Four electrons on a ring with a well

Four electrons (ħ = m = 1) move in the continuum on a ring of circumference 6, with −3 ≤ x ≤ 3, in the potential v(x) = −0.2χ[−0.5, 0.5], where χ is 1 on its interval and 0 elsewhere. They have the softened Coulomb repulsion w(r) = 0.5/√(r² + 0.25) along the chord r = (6/π)|sin(πΔx/6)|. E is the lowest singlet without flux. What does a flux Φ of half a quantum do?

Bounds, including those on w and one-electron levels, are rounded outwards (lower ones down, upper ones up). Gaps come from the printed numbers.

The lowest one-electron levels are:
Φ | orbital | free wavenumber | energy to first order in v | certified at least
0 | 1 | 0 | 0 − 0.033 | −0.039
0 | 2, 3 | ±(1/3)π | 0.548 − 0.033 ± 0.028 | 0.489, 0.542
0 | 4, 5 | ±(2/3)π | 2.193 − 0.033 ± 0.014 | 2.147, 2.173
0 | 6, 7 | ±π | 4.935 − 0.033 ± 0 | 4.901, 4.902
½ | 1, 2 | ±(1/6)π | 0.137 − 0.033 ± 0.032 | 0.067, 0.135
½ | 3, 4 | ±(1/2)π | 1.234 − 0.033 ± 0.021 | 1.181, 1.221
Dropping w gives E ≥ −2 × 0.039 + 2 × 0.489 = 0.900, and w ≥ w(6/π) ≥ 0.253 for each of six pairs raises that to 2.418.

A preliminary trial state gives E ≤ 3.31. Bazley's inequality w ≥ P[P(w + c)⁻¹P]⁻¹P − c holds for any projection P and shift c > 0. If P keeps the orbital products with energy under the cutoff 3.31 + 6c, all others stay at or above 3.31, and a finite matrix gives the bound. Projected singly, the pairs in the orbitals (1,1,2,2), even or odd under exchange, would trade means for harmonic means:
pair | number | ⟨w⟩ | 1/⟨1/(w + 0.3)⟩ − 0.3
(1,1) even | 1 | 0.454 | 0.401
(1,2) odd | 3 | 0.448 − 0.142 ≈ 0.306 | 0.298
(1,2) even | 1 | 0.448 + 0.142 ≈ 0.590 | 0.530
(2,2) even | 1 | 0.485 | 0.415
First order is about 0.900 + 0.454 + 3 × 0.306 + 0.590 + 0.485 ≈ 3.347. The cutoff 5.11 keeps 33 singlets and gives 3.277. The best trial state's main configurations in the first eight orbitals have these uncertified weights.
orbitals | energy | in that matrix's lowest state | in the best trial state
(1,1,2,2) | −2 × 0.039 + 2 × 0.489 = 0.900 | 0.9356 | 0.9371
(1,1,3,3) | −2 × 0.039 + 2 × 0.542 = 1.006 | 0.0528 | 0.0486
(1,2,3,5) | −0.039 + 0.489 + 0.542 + 2.173 = 3.165 | 0.0054 | 0.0061
(2,2,3,3) | 2 × 0.489 + 2 × 0.542 = 2.062 | 0.0053 | 0.0061
(1,1,5,5) | −2 × 0.039 + 2 × 2.173 = 4.268 | 0.0003 | 0.0003
(1,1,4,4) | −2 × 0.039 + 2 × 2.147 = 4.216 | 0.0003 | 0.0003
(1,1,2,7) | −2 × 0.039 + 0.489 + 4.902 = 5.313 | left out | 0.0002
all others | – | 0.0003 | 0.0013

Rayleigh–Ritz gives upper bounds, and gaps are relative to w's effect, 2.41.
c | cutoff | states | lower | upper | gap | time
0.3 | 5.11 | 33 | 3.277 | 3.316 | 1.6% | 0.12 s
1 | 9.31 | 114 | 3.3039 | 3.3099 | 0.25% | 0.18 s
2 | 15.31 | 323 | 3.30816 | 3.30915 | 0.041% | 0.33 s
5 | 33.31 | 1515 | 3.308953 | 3.309028 | 0.0031% | 3.6 s
At the fixed cutoff 15.31, c = 0.1 gives 3.30548, c = 1 gives 3.30756, c = 2 gives 3.30816 and c = 2.2 gives only the omitted states' 15.31 − 6 × 2.2 = 2.11. Altogether 3.308953 ≤ E ≤ 3.309028.

The same method encloses the other states.
state | bound without w | main orbitals and weight | lower | upper | minus E
lowest triplet at Φ = 0 | 0.953 | (1,1,2,3), 99% | 3.28260 | 3.28297 | [−0.026428, −0.025983]
lowest quintet at Φ = 0 | 3.139 | (1,2,3,4), over 99% | 5.249023 | 5.249035 | [1.939995, 1.940082]
lowest singlet at Φ = ½ | 0.404 | (1,1,2,2), 99% | 2.792678 | 2.792746 | [−0.516350, −0.516207]
lowest triplet at Φ = ½ | 1.450 | (1,1,2,3), 98% | 3.77875 | 3.77911 | [0.469722, 0.470157]
lowest quintet at Φ = ½ | 2.604 | (1,2,3,4), over 99% | 4.714506 | 4.714517 | [1.405478, 1.405564]
The flux lowers the ground state by between 0.489854 and 0.490292. The ground state is a triplet at Φ = 0 and a singlet at Φ = ½.

Other repulsions give:
w | ground state at Φ = 0 | at Φ = ½ | shift
0.05/√(r² + 0.25) | singlet [1.14627, 1.14629] | singlet [0.64776, 0.64778] | [−0.49853, −0.49849]
0.125/√(r² + 0.25) | singlet [1.51108, 1.51113] | singlet [1.00856, 1.00861] | [−0.50257, −0.50247]
0.25/√(r² + 0.25) | singlet [2.11484, 2.11497] | singlet [1.60676, 1.60688] | [−0.50821, −0.50796]
0.75/√(r² + 0.25) | triplet [4.4290, 4.4306] | singlet [3.96538, 3.96600] | [−0.46522, −0.46300]